A bound from hypervirial identities for a quadratic-plus-quartic potential in four dimensions

(a) A particle in four dimensions has H = −∇² + V with V = r⁴/4 + r² (ħ²/2m = 1). E₀ is its lowest energy. Bound E₀ from below using only the relations between the moments of an eigenstate.
(b) As in (a), with V = r⁴ + r².

(a) The ground state has no node, so work among radial states. Here ∇²ψ = ψ″ + 3ψ′/r, with weight r³.

In an eigenstate the commutator of H with rⁿ⁺¹ d/dr averages to zero. Eliminating ψ′² by the equation of motion leaves E⟨rⁿ⟩ = ⟨rⁿV + rⁿ⁺¹V′/(2n + 2)⟩ − (n(n − 2)(n + 2)/(4(n + 1)))⟨rⁿ⁻²⟩. A combination of these reads E⟨w⟩ = ⟨wU⟩, and if its weight w(r) is positive then E ≥ inf U.

Here
  n = 2: E⟨r²⟩ = ⟨5r⁶/12 + 4r⁴/3⟩
  n = 4: E⟨r⁴⟩ = ⟨7r⁸/20 + 6r⁶/5 − 12r²/5⟩
  n = 6: E⟨r⁶⟩ = ⟨9r¹⁰/28 + 8r⁸/7 − 48r⁴/7⟩
The weight w = r⁶ − 4r⁴ + 6r² = r²(r² − 2)² + 2r² gives wU = 9r¹⁰/28 − 9r⁸/35 − 23r⁶/10 + 8r⁴/7 + 48r²/5, and
  (r⁴ − 4r² + 6)(U − 8/5) = 9r⁸/28 − 9r⁶/35 − 39r⁴/10 + 264r²/35 = r²(r² − 2)²(9r²/28 + 451/560) + (25/112)r²(r² − 22/5)² ≥ 0
so E₀ ≥ 8/5 = 1.6.

Upper bound. The mean energy of any trial state is at least E₀. The state ψ = e^(−ar²/2) has ⟨rⁿ⁺²⟩/⟨rⁿ⟩ = (n + 4)/(2a), and kinetic energy 2a. So ⟨H⟩ = 2a + 3/(2a²) + 2/a, which has a minimum near a = 1.43, and a = 3/2 gives E₀ ≤ 3 + 2/3 + 4/3 = 5.

So 1.60 ≤ E₀ ≤ 5.00, a gap of 68% of the zero-point energy. Numerically (uncertified) E₀ ≈ 4.979. On the same scale the lower bound misses it by 68%, and the upper by 0.42%.

(b) Here
  n = 2: E⟨r²⟩ = ⟨5r⁶/3 + 4r⁴/3⟩
  n = 4: E⟨r⁴⟩ = ⟨7r⁸/5 + 6r⁶/5 − 12r²/5⟩
  n = 6: E⟨r⁶⟩ = ⟨9r¹⁰/7 + 8r⁸/7 − 48r⁴/7⟩
The weight w = r⁶ − 3r⁴ + 3r² = r²(r² − 3/2)² + 3r²/4 gives wU = 9r¹⁰/7 − 107r⁸/35 + 7r⁶/5 − 20r⁴/7 + 36r²/5, and
  (r⁴ − 3r² + 3)(U − 12/5) = 9r⁸/7 − 107r⁶/35 − r⁴ + 152r²/35 = (9/7)r⁴(r² − 5/3)² + (43/35)r²(r² − 80/43)² + 136r²/1505 ≥ 0
so E₀ ≥ 12/5 = 2.4.

Upper bound. The state ψ = e^(−ar²/2) has ⟨rⁿ⁺²⟩/⟨rⁿ⟩ = (n + 4)/(2a), and kinetic energy 2a. So ⟨H⟩ = 2a + 6/a² + 2/a, which has a minimum near a = 2.00, and a = 2 gives E₀ ≤ 4 + 3/2 + 1 = 13/2 = 6.5.

So 2.40 ≤ E₀ ≤ 6.50, a gap of 63% of the zero-point energy. Numerically (uncertified) E₀ ≈ 6.463. On the same scale the lower bound misses it by 63%, and the upper by 0.57%.